Barta's rule for the spin-1/2 XXZ model on a graph of six sites and seven bonds

The bonds ⟨ij⟩ are 1–2, 1–3, 2–4, 3–4, 3–5, 4–5, 5–6. H = Σ J [SᵢˣSⱼˣ + SᵢʸSⱼʸ + Δ SᵢᶻSⱼᶻ], in the sector whose total Sᶻ is N below its maximum. Does Barta's rule, that E₀ ≥ min Hψ/ψ for positive ψ, apply to the lowest level E₀ of the sector named? Enclose that level.
  (a) N = 3; J = 4; Δ = 1/2; even under the site swap (1 2)(3 4) and odd under ↑ ↔ ↓
  (b) N = 3; J = 4; Δ = 0; even under the site swap (1 2)(3 4) and odd under ↑ ↔ ↓
  (c) N = 3; J = 4; Δ = −1/2; even under the site swap (1 2)(3 4) and odd under ↑ ↔ ↓

Bounds are rounded outwards (lower ones down, upper ones up). Percentages come from the rounded numbers as printed.

(a) The amplitudes (with their weights) are ψ₁ on ↓↓↓↑↑↑ (4), ψ₂ on ↓↓↑↑↓↑ (2), ψ₃ on ↓↓↑↑↑↓ (2), ψ₄ on ↓↑↓↓↑↑ (4), ψ₅ on ↓↑↓↑↓↑ (4), ψ₆ on ↓↑↑↓↓↑ (4). The weight w counts the configurations that share an amplitude, up to a sign. H is symmetric for the squared norm Σ wψ², and ⟨H⟩ = Σ wψ(Hψ)/Σ wψ². Now
  (Hψ)₁ = (5/2)ψ₁ + 2ψ₂ + 2ψ₄
  (Hψ)₂ = 4ψ₁ − (3/2)ψ₂ + 2ψ₃ + 4ψ₆
  (Hψ)₃ = 2ψ₂ + (1/2)ψ₃ − 4ψ₆
  (Hψ)₄ = 2ψ₁ + (3/2)ψ₄ + 2ψ₅ + 2ψ₆
  (Hψ)₅ = 2ψ₄ − (5/2)ψ₅ + 4ψ₆
  (Hψ)₆ = 2ψ₂ − 2ψ₃ + 2ψ₄ + 4ψ₅ − (9/2)ψ₆
The rule needs every off-diagonal element of H to be negative or zero. Around ψ₅ → ψ₄ → ψ₆ → ψ₅ the elements are 2, 2, 4. An odd number are positive, and changing the signs of amplitudes keeps the elements' product. So they cannot all be made negative, and the rule does not apply.

For an upper bound, ψ = (1, −5, 4, −1, −4, 7) has Hψ = (−19/2, 95/2, −36, 13/2, 36, −135/2) and ⟨H⟩ = (−38 − 475 − 288 − 26 − 576 − 1890)/(4 + 50 + 32 + 4 + 64 + 196) = −3293/350 ≤ −9.4085. Yet (2, 3, 1, 1, 1, 1) goes to (13, 19/2, 5/2, 19/2, 7/2, 11/2), from which the rule would give the false E₀ ≥ 5/2.

Making every off-diagonal element negative can only lower E₀, as replacing ψ by |ψ| shows, and then the rule holds. That matrix maps (1, 4, 3, 2, 4, 6) to (−19/2, −40, −61/2, −19, −38, −61), so E₀ ≥ −61/6 ≥ −10.1667. Completing squares keeps the signs:
  ⟨ψ|H + 19/2|ψ⟩ = (4/5)(ψ₂ + 5ψ₃ − 2ψ₆)² + (4/3)(6ψ₁ + ψ₂ + ψ₄)² + (4/7)(2ψ₄ + 7ψ₅ + 4ψ₆)² + (1/195)(52ψ₂ − 5ψ₄ + 36ψ₆)² + (4/2093)(99ψ₄ + 23ψ₆)² + (495/23)ψ₄² ≥ 0,
so E₀ ≥ −19/2.

Hence −9.5 ≤ E₀ ≤ −9.4085, a gap of 1.3% of the trial energy's depth below the best unsymmetrized configuration (at −5/2). Numerically (uncertified) E₀ ≈ −9.4216, so the lower bound has 86% of the slack.

(b) Now
  (Hψ)₁ = 2ψ₁ + 2ψ₂ + 2ψ₄
  (Hψ)₂ = 4ψ₁ + 2ψ₃ + 4ψ₆
  (Hψ)₃ = 2ψ₂ − 4ψ₆
  (Hψ)₄ = 2ψ₁ + 2ψ₄ + 2ψ₅ + 2ψ₆
  (Hψ)₅ = 2ψ₄ − 2ψ₅ + 4ψ₆
  (Hψ)₆ = 2ψ₂ − 2ψ₃ + 2ψ₄ + 4ψ₅ − 2ψ₆
Around ψ₅ → ψ₄ → ψ₆ → ψ₅ the elements are 2, 2, 4, so again the rule does not apply.

For an upper bound, ψ = (2, −8, 7, −1, −7, 10) has Hψ = (−14, 62, −56, 8, 52, −80) and ⟨H⟩ = (−112 − 992 − 784 − 32 − 1456 − 3200)/(16 + 128 + 98 + 4 + 196 + 400) = −3288/421 ≤ −7.8099. Yet (1, 3, 1, 1, 1, 1) goes to (10, 10, 2, 8, 4, 8), from which the rule would give the false E₀ ≥ 2.

With its off-diagonal elements made negative, H maps (3, 9, 8, 5, 9, 12) to (−22, −76, −66, −38, −76, −104), so E₀ ≥ −26/3 ≥ −8.6667. Better,
  ⟨ψ|H + 8|ψ⟩ = (8/3)(ψ₄ + 3ψ₅ + 2ψ₆)² + (ψ₂ + 4ψ₃ − 2ψ₆)² + (8/5)(5ψ₁ + ψ₂ + ψ₄)² + (1/21)(15ψ₂ + 4ψ₄ + 14ψ₆)² + (2/1645)(47ψ₂ − 78ψ₄)² + (1296/47)ψ₄² ≥ 0,
so E₀ ≥ −8.

Hence −8 ≤ E₀ ≤ −7.8099, a gap of 2.4% of the trial energy's depth below the best unsymmetrized configuration (at 0). Numerically E₀ ≈ −7.8184, so the lower bound has 96% of the slack.

(c) Now
  (Hψ)₁ = (3/2)ψ₁ + 2ψ₂ + 2ψ₄
  (Hψ)₂ = 4ψ₁ + (3/2)ψ₂ + 2ψ₃ + 4ψ₆
  (Hψ)₃ = 2ψ₂ − (1/2)ψ₃ − 4ψ₆
  (Hψ)₄ = 2ψ₁ + (5/2)ψ₄ + 2ψ₅ + 2ψ₆
  (Hψ)₅ = 2ψ₄ − (3/2)ψ₅ + 4ψ₆
  (Hψ)₆ = 2ψ₂ − 2ψ₃ + 2ψ₄ + 4ψ₅ + (1/2)ψ₆
Around ψ₅ → ψ₄ → ψ₆ → ψ₅ the elements are 2, 2, 4, so again the rule does not apply.

For an upper bound, ψ = (2, −7, 8, −1, −6, 8) has Hψ = (−13, 91/2, −50, 11/2, 39, −52) and ⟨H⟩ = (−104 − 637 − 800 − 22 − 936 − 1664)/(16 + 98 + 128 + 4 + 144 + 256) = −4163/646 ≤ −6.4442. Yet (1, 3, 1, 1, 1, 1) goes to (19/2, 29/2, 3/2, 17/2, 9/2, 21/2), from which the rule would give the false E₀ ≥ 3/2.

With its off-diagonal elements made negative, H maps (2, 5, 5, 3, 5, 6) to (−13, −69/2, −73/2, −37/2, −75/2, −43), so E₀ ≥ −15/2 = −7.5. Better,
  ⟨ψ|H + 13/2|ψ⟩ = (4/3)(ψ₂ + 3ψ₃ − 2ψ₆)² + 2(4ψ₁ + ψ₂ + ψ₄)² + (4/5)(2ψ₄ + 5ψ₅ + 4ψ₆)² + (2/57)(19ψ₂ − 3ψ₄ + 16ψ₆)² + (12/665)(26ψ₄ + 7ψ₆)² + (128/7)ψ₄² ≥ 0,
so E₀ ≥ −13/2.

Hence −6.5 ≤ E₀ ≤ −6.4442, a gap of 0.94% of the trial energy's depth below the best unsymmetrized configuration (at −1/2). Numerically E₀ ≈ −6.4466, so the lower bound has 96% of the slack.